Exactly solvable pieces for the spin-3/2 Heisenberg model on the kagome lattice with fully connected hexagons, J = (1, 1, 1)

Spins 3/2 sit on the infinite kagome lattice with fully connected hexagons. Its 2D cell has three sites (A1 to A3), and A2(0,−1) is A2 shifted by (0,−1) cells. Each cell's 15 bonds form three symmetry classes:
class 1, J₁ = 1: A1–A2, A1–A2(0,−1), A1–A3, A1–A3(1,−1), A2–A3, A2–A3(1,0) (making a connected net)
class 2, J₂ = 1: A1–A2(−1,0), A1–A2(1,−1), A1–A3(1,0), A1–A3(0,−1), A2–A3(0,1), A2–A3(1,−1) (second neighbours, making separate nets)
class 3, J₃ = 1: A1–A1(1,0), A2–A2(1,−1), A3–A3(0,1) (diameters of the hexagons, making chains)
H = Σ J Sᵢ·Sⱼ counts each bond once, with ħ = 1. Bound the ground-state energy per site, e.

Decimal bounds are rounded outwards (lower ones down, upper ones up). Gaps and percentages come from the printed numbers.

Let cₖ be the mean of ⟨S·S⟩ over class k. The classes have 2, 2 and 1 bonds per site, so e = 2c₁ + 2c₂ + c₃. An operator inequality on a small piece, averaged over its symmetry copies, constrains c₁, c₂ and c₃ in any state. Minimizing e under such constraints gives a lower bound. A piece's sites are numbered as listed, and a sum of spins shares its letter with its quantum number.

Single bonds allow −15/4 ≤ c₁, c₂, c₃ ≤ 9/4, so e ≥ −75/4, with the optimum c = (−15/4, −15/4, −15/4).

Stars.
(a) On the ten-arm star {A1, A2, A3, A1(1,0), A1(−1,0), A2(−1,0), A2(0,−1), A3(1,0), A3(0,−1), A2(1,−1), A3(1,−1)}, K = S₂+…+S₁₁ and T = S₁+K give S₁·K = (1/2)T(T+1) − (1/2)K(K+1) − 15/8, with minimum −24 at (K, T) = (15, 27/2) (next −45/2 at (14, 25/2), then −21 at (13, 23/2)). Its bonds 1–2, 1–3, 1–7, 1–11 (class 1), 1–6, 1–8, 1–9, 1–10 (class 2) and 1–4, 1–5 (class 3) give 4c₁ + 4c₂ + 2c₃ ≥ −24, which the last optimum's −75/2 violates.
By (a), e = (1/2)(4c₁ + 4c₂ + 2c₃) ≥ −12, now at c = (−9/4, −21/8, −9/4).

Simplices.
(b) On the 6-site simplex {A1, A3, A1(−1,0), A2(−1,0), A2(0,−1), A3(0,−1)}, T = S₁+…+S₆ gives (the sum of all pairs' products among S₁, S₂, S₃, S₄, S₅, S₆) = (1/2)T(T+1) − 45/4, with minimum −45/4 at T = 0 (next −41/4 at 1, then −33/4 at 2). Its six class-1, six class-2 and three class-3 bonds give 6c₁ + 6c₂ + 3c₃ ≥ −45/4, which the last optimum's −36 violates.
By (b), e = (1/3)(6c₁ + 6c₂ + 3c₃) ≥ −15/4, now at c = (−7/4, −5/4, 9/4).

Complete multipartite pieces.
(c) On the triangular bipyramid {A1(1,0), A3(1,0), A2(1,−1), A1, A2}, K = S₄+S₅ and T = S₁+S₂+S₃+K give S₁·S₂ + S₁·S₃ + S₁·K + S₂·S₃ + S₂·K + S₃·K = (1/2)T(T+1) − (1/2)K(K+1) − 45/8, with minimum −45/4 at (K, T) = (3, 1/2) (next −39/4 at (3, 3/2), then −33/4 at (2, 1/2)). Its bonds 1–2, 1–3, 2–5 (class 1), 1–5, 2–3, 2–4, 3–4 (class 2) and 1–4, 3–5 (class 3) give 3c₁ + 4c₂ + 2c₃ ≥ −45/4, which the last optimum's −23/4 satisfies.
They gain nothing, as c = (−7/4, −5/4, 9/4) still satisfies all 21 inequalities kept for these pieces. The others aren't listed here.

Pieces with weighted inner bonds gain nothing, as c = (−57/44, −465/308, 573/308) has the same energy and satisfies the earlier ones and all 1587 inequalities kept for these pieces, which aren't listed here.

Trial states give upper bounds.
Point the spins in a plane, with A1 at 0°, A2 at 90°, A3 at 180°, and turn them by 0° and 270° per cell along the two axes. Then c₁ = (3/2)cos 90° + (3/4)cos 180°, c₂ = (3/8)cos 0° + (3/4)cos 90° + (9/8)cos 180° and c₃ = (3/4)cos 0° + (3/2)cos 90°, so e ≤ −9/4 = −2.25.
Or isolate the 6-site piece {A2, A3, A1, A1(0,1), A3(0,1), A2(−1,1)}, repeated by (1,0) and (1,−2). Rotation-averaged ground states make all other bonds vanish. On {A2, A3, A1, A1(0,1), A3(0,1), A2(−1,1)}, K = S₄+S₅+S₆, L = S₃+K and T = S₁+S₂+L give S₁·S₂ + S₁·L + S₂·L + S₄·S₅ + S₄·S₆ + S₅·S₆ = (1/2)T(T+1) − (1/2)L(L+1) + (1/2)K(K+1) − 75/8, with minimum −14 at (K, L, T) = (5/2, 4, 1). So e ≤ (−14)/6 = −7/3 < −2.3333.

Each row keeps the pieces above it, except in the last column. Gaps run from the exact fractions above to the −7/3 of the product of pieces, relative to its magnitude.
pieces added | inequalities kept for these pieces (the strongest for each left side) | e ≥ | gap | e ≥ from these and single bonds
single bonds | 6 | −18.7500 | 704% | −18.7500
stars | 21 | −12.0000 | 414% | −12.0000
simplices | 7 | −3.7500 | 61% | −3.7500
complete multipartite pieces | 21 | −3.7500 | 61% | −6.1875
pieces with weighted inner bonds | 1587 | −3.7500 | 61% | −3.7500
The last column also rests on:
  4c₁ + 4c₂ + c₃ ≥ −45/4, from equal weights on the triangular bipyramid {A2, A3(1,0), A2(1,−1), A1, A1(1,0)}
  6c₁ + 4c₂ + 3c₃ ≥ −63/4, from equal weights on the complete multipartite graph of 1 + 1 + 2 + 2 sites {A2, A2(1,−1), A1, A3(1,0), A1(1,0), A3(1,−1)}
  20c₁ + 20c₂ + 10c₃ ≥ −75/2, from weights 4 (3–4, 3–5, 3–6, 4–5, 4–6, 5–6), 3 (1–3, 1–4, 1–5, 1–6, 2–3, 2–4, 2–5, 2–6) and 2 (1–2) on the 6-site simplex {A1, A2, A1(1,0), A3(1,0), A2(1,−1), A3(1,−1)}
  for complete multipartite pieces, e = (1/4)(3c₁ + 4c₂ + 2c₃) + (1/8)(4c₁ + 4c₂ + c₃) + (1/8)(6c₁ + 4c₂ + 3c₃) ≥ −45/16 − 45/32 − 63/32 = −99/16
  for pieces with weighted inner bonds, e = (1/10)(20c₁ + 20c₂ + 10c₃) ≥ −15/4
Of the inequalities kept in all rows together, 1630 aren't printed above, as no bound in the table needs them.

So −3.7500 ≤ e ≤ −2.3333.

Varying J₂ alone also uses:
  11c₁ + 8c₃ ≥ −153/4, from weights 4 (1–2, 1–3, 1–4, 1–5) and 3 (4–5) on the 5-site piece {A1, A1(1,0), A1(−1,0), A2, A3}
  22c₂ ≥ −69/2, from weights 4 (1–2, 1–3, 1–4, 1–5) and 3 (2–3, 4–5) on the bow tie {A1, A2(−1,0), A3(0,−1), A3(1,0), A2(1,−1)}
  8c₁ + 8c₂ + 13c₃ ≥ −165/4, from weights 5 (1–2, 1–3, 1–4, 1–5) and 3 (3–4, 3–5, 4–5) on the 5-site piece {A1, A1(−1,0), A2, A1(1,0), A2(1,−1)}
  22c₁ + 8c₃ ≥ −105/2, from weights 4 (1–2, 1–3, 1–4, 1–5, 1–6, 1–7) and 3 (4–5, 6–7) on the 7-site piece {A1, A1(1,0), A1(−1,0), A2, A3, A2(0,−1), A3(1,−1)}
  35c₁ + 24c₂ + 12c₃ ≥ −237/4, from weights 7 (1–2) and 4 (1–3, 1–4, 1–5, 1–6, 1–7, 2–3, 2–4, 2–5, 2–6, 2–7, 4–5, 4–6, 4–7, 5–6, 5–7, 6–7) on the 7-site piece {A1, A2, A3, A1(1,0), A3(1,0), A2(1,−1), A3(1,−1)}
The bound is then a broken line:
J₂ | optimal c | e ≥
0 to 4/37 | (−57/44, 357/352, −3) | −123/22 + (357/176)J₂
4/37 to 260/359 | (−1803/1364, 2517/2728, −363/124) | −7599/1364 + (2517/1364)J₂
260/359 to 1 | (−57/44, 29/33, −35/12) | −727/132 + (58/33)J₂
1 to 2 | (189/352, −69/44, −27/16) | −27/44 − (69/22)J₂